Spin conditions in density-matrix bounds: the prop-2-eniminium ion (H₂CCHCHNH₂⁺) with C3–N at 2.6 Å, (6e, 6o)

The model geometry is planar Cs, with these bond lengths in Å: C1–C2 1.34; C2–C3 1.42; C3–N 1.29; C1–H1 1.08; C1–H2 1.08; C2–H3 1.08; C3–H4 1.09; N–H5 1.02; N–H6 1.02. Angles: C3–C2–C1 122°, N–C3–C2 124°, H3–C2–C1 121°, H1–C1–C2 121°, H2–C1–C2 122°, H4–C3–C2 118°, H5–N–C3 121°, H6–N–C3 122°. Dihedrals: N–C3–C2–C1 180°, C3–C2–C1–H1 180°, H5–N–C3–C2 0°. From there C3–N is set to 2.6 Å, the pieces moving rigidly. H is the Coulomb Hamiltonian of 6 electrons in the 6 natural orbitals of a CASSCF/6-31G solution, averaged equally over ³A′ and ¹A′, with 12 inner orbitals (12 a′) kept full. This finite model is defined by its integrals in double precision, and its lower bounds say nothing about the continuum.

Orbitals (Cs labels; main atomic weights):
1 (a″): π(C–C); C2 2p 49%, C1 2p 27%
2 (a′): σ(C3–N); N 2p 61%, C3 2p 17%
3 (a″): π(C3–N); N 2p 54%, C3 2p 28%
4 (a″): π*(C3–N); N 2p 46%, C3 2p 33%
5 (a′): σ*(C3–N); C3 2p 55%, N 2p 17%
6 (a″): π*(C–C); C2 2p 50%, C1 2p 34%

The determinant Φ with occupations |221100⟩ and unpaired spins up lies at −170.9496 hartree. E is H's lowest triplet eigenvalue, in millihartree (mEh) from there, and −E will be called the correlation energy. How much does each way of imposing the spin tighten the lower bound, and can the bounds order the triplet and the singlet of this H?

Energy bounds are rounded outwards (lower ones down, upper ones up). The gaps and percentages that follow come from the printed numbers.

⟨H⟩ is linear in the one- and two-electron density matrices (the moments), so its minimum under conditions that every state obeys is a lower bound, here certified in interval arithmetic. The minimizing moments are called the optimum. With annihilators a, occupations n = a†a and their total N, ⟨B†B⟩ ≥ 0 for any linear combination B of monomials aa (D), a†a† (Q) or a†a (G). For aaa (T1) or a†aa (T2), the three-electron terms cancel in ⟨B†B + BB†⟩ ≥ 0. T2′ is ⟨B†B + CC†⟩ ≥ 0, where C is of type a†aa and B adds single annihilators to it.

Full CI (93 ³A′ functions) gives a state Ψ with the leading weights |221100⟩ 0.848, |201120⟩ 0.042, |121101⟩ 0.032, |021102⟩ 0.019, |212010⟩ 0.017, |210210⟩ 0.011 and occupations 1.901, 1.871, 1.008, 0.992, 0.130, 0.098. Ψ proves E ≤ −88.019 and is numerically exact, so a lower bound's gap to that is its own slack. The lowest singlet (¹A′, led by |222000⟩ 0.515, |220200⟩ 0.325) is at most −94.802, the lowest quintet (⁵A′, led by |211110⟩ 0.912, |111111⟩ 0.038) is at most 34.7 and the lowest septet (⁷A′, led by |111111⟩ 1.00) is at most 263.2.

With only ⟨X(N − 6)⟩ = 0, for X = 1 or a†a, every spin is admitted, so the singlet caps the bound at −94.802. ⟨X(S_z − 1)⟩ = 0 admits every S ≥ 1. ⟨S²⟩ = 2 on spin-averaged moments admits mixtures, such as 2/3 singlet and 1/3 quintet (2/3×0 + 1/3×6 = 2). Those trial states give 2/3×(−94.802) + 1/3×34.7 ≈ −51.6, which is above E, so this mixture does no harm. One can also fix ⟨S²⟩ together with any S_z of the triplet. In the top component, S_z = 1, which is Ψ's and has 4 ↑ and 2 ↓ electrons, ⟨S₋S₊⟩ = 2 − 1×2 = 0, so ⟨XS₊⟩ = 0 as well.

Lower bounds on E, with gaps over the correlation energy:
imposed | moments | DQG | DQG+T1 | DQG+T1+T2′ | seconds | ⟨S²⟩ at DQG
no spin | 204 | −118.0 (34%) | −107.15 (22%) | −97.55 (11%) | 0.1/0.3/1.2 | 0.27
S², averaged | 204 | −111.6 (27%) | −100.71 (14%) | −90.40 (2.7%) | 0.1/0.3/1.1 | 2.00
S_z = 1 alone | 500 | −96.16 (9.2%) | −88.865 (0.96%) | −88.111 (0.10%) | 0.5/1.1/5.2 | 2.02
S², S_z = 0 | 500 | −110.6 (26%) | −99.99 (14%) | −90.14 (2.4%) | 0.6/1.0/5.0 | 2.00
S², S_z = 1, S₊ | 500 | −95.94 (9.0%) | −88.817 (0.91%) | −88.104 (0.097%) | 0.5/1.1/5.4 | 2.00

The top component closes 66% of the averaged DQG gap.

With S_z = 1 alone, the DQG optimum breaks ⟨XS₊⟩ = 0 for X = a†₃↓a₃↑.
term of XS₊ | Ψ | that optimum
a†₁↑a†₃↓a₃↑a₁↓ | −0.008 | −0.007
a†₂↑a†₃↓a₃↑a₂↓ | −0.001 | −0.002
n₃↓ − n₃↑n₃↓ | 0.009 | 0.013
a†₃↓a†₄↑a₄↓a₃↑ | 0.009 | 0.010
a†₃↓a†₅↑a₅↓a₃↑ | −0.001 | 0.004
a†₃↓a†₆↑a₆↓a₃↑ | −0.008 | −0.009
sum | 0.000 | 0.009

Even in the top component, the DQG optimum violates T1, for example on orbitals 2 [σ(C3–N)], 5 [σ*(C3–N)] and 6 [π*(C–C)]. For B = a₆↑a₅↑a₂↓ (braces are anticommutators), {B†, B} = n₂↓n₅↑n₆↑ + (1−n₂↓)(1−n₅↑)(1−n₆↑) = 1 − n₂↓ − n₅↑ − n₆↑ + n₂↓n₅↑ + n₂↓n₆↑ + n₅↑n₆↑ has the mean 0.001 in Ψ, but −0.005 in that optimum. Alone, this inequality gains next to nothing.

There too, the DQG optimum violates T2, for example on orbitals 2 [σ(C3–N)], 3 [π(C3–N)], 4 [π*(C3–N)] and 5 [σ*(C3–N)]. Take B₁ = a†₂↓a₅↓a₄↓, B₂ = a†₅↑a₃↓a₂↑ and B₃ = a†₅↑a₄↓a₂↑, with {B₁†, B₂} = 0.
rounded mean of | Ψ | DQG
{B₁†, B₁} = (1−n₂↓)n₄↓n₅↓ + n₂↓(1−n₄↓)(1−n₅↓) = n₂↓ − n₂↓n₄↓ − n₂↓n₅↓ + n₄↓n₅↓ | 0.903 | 0.898
{B₂†, B₂} = n₂↑n₃↓(1−n₅↑) + (1−n₂↑)(1−n₃↓)n₅↑ | 0.063 | 0.060
{B₃†, B₃} = n₂↑n₄↓(1−n₅↑) + (1−n₂↑)(1−n₄↓)n₅↑ | 0.064 | 0.053
{B₁†, B₃} = −[n₄↓ + (1−n₄↓)]a†₅↑a†₅↓a₂↓a₂↑ = −a†₅↑a†₅↓a₂↓a₂↑ | 0.204 | 0.220
{B₂†, B₃} = [n₂↑(1−n₅↑) − (1−n₂↑)n₅↑]a†₃↓a₄↓ = (n₂↑ − n₅↑)a†₃↓a₄↓ | 0.015 | 0.020
For B = B₁ + B₂ − 4B₃, the last column gives ⟨B†B + BB†⟩ = 0.898 + 0.060 + 16×0.053 − 8×0.220 − 8×0.020 = −0.114, against 0.238 in Ψ. Alone, this 3×3 block gives E ≥ −95.91, closing 0.4% of the gap.

With averaged moments, the DQG optimum violates T1, for example on orbitals 1 [π(C–C)], 3 [π(C3–N)], 4 [π*(C3–N)] and 6 [π*(C–C)]. Take B₁ = a₆↑a₃↑a₁↑ and B₂ = a₆↑a₄↑a₁↑.
rounded mean of | averaged Ψ | DQG
{B₁†, B₁} = n₁↑n₃↑n₆↑ + (1−n₁↑)(1−n₃↑)(1−n₆↑) = 1 − n₁↑ − n₃↑ − n₆↑ + n₁↑n₃↑ + n₁↑n₆↑ + n₃↑n₆↑ | 0.013 | 0.006
{B₂†, B₂} = n₁↑n₄↑n₆↑ + (1−n₁↑)(1−n₄↑)(1−n₆↑) | 0.012 | −0.001
{B₁†, B₂} = [n₁↑n₆↑ − (1−n₁↑)(1−n₆↑)]a†₃↑a₄↑ = −(1 − n₁↑ − n₆↑)a†₃↑a₄↑ | −0.012 | −0.022
The last column's −0.001 for B₂ is already impossible, and the cross term makes it worse. For B = B₁ + B₂, ⟨B†B + BB†⟩ = 0.006 − 0.001 − 2×0.022 = −0.039, against 0.001 in the averaged Ψ.

The singlet is bounded with averaged moments and ⟨S²⟩ = 0. With the top component's bounds and the two trial energies, that encloses its height above the triplet.
conditions | singlet ≥ | at least | at most
DQG | −115.9 | −115.9 − (−88.019) = −27.881 | −94.802 − (−95.94) = 1.138
DQG+T1 | −106.76 | −106.76 − (−88.019) = −18.741 | −94.802 − (−88.817) = −5.985
DQG+T1+T2′ | −97.53 | −97.53 − (−88.019) = −9.511 | −94.802 − (−88.104) = −6.698
DQG+T1 proves that the singlet is the lower of the two in these orbitals, and the last rung pins the splitting to a width of 2.813, or 41% of the trial energies' difference.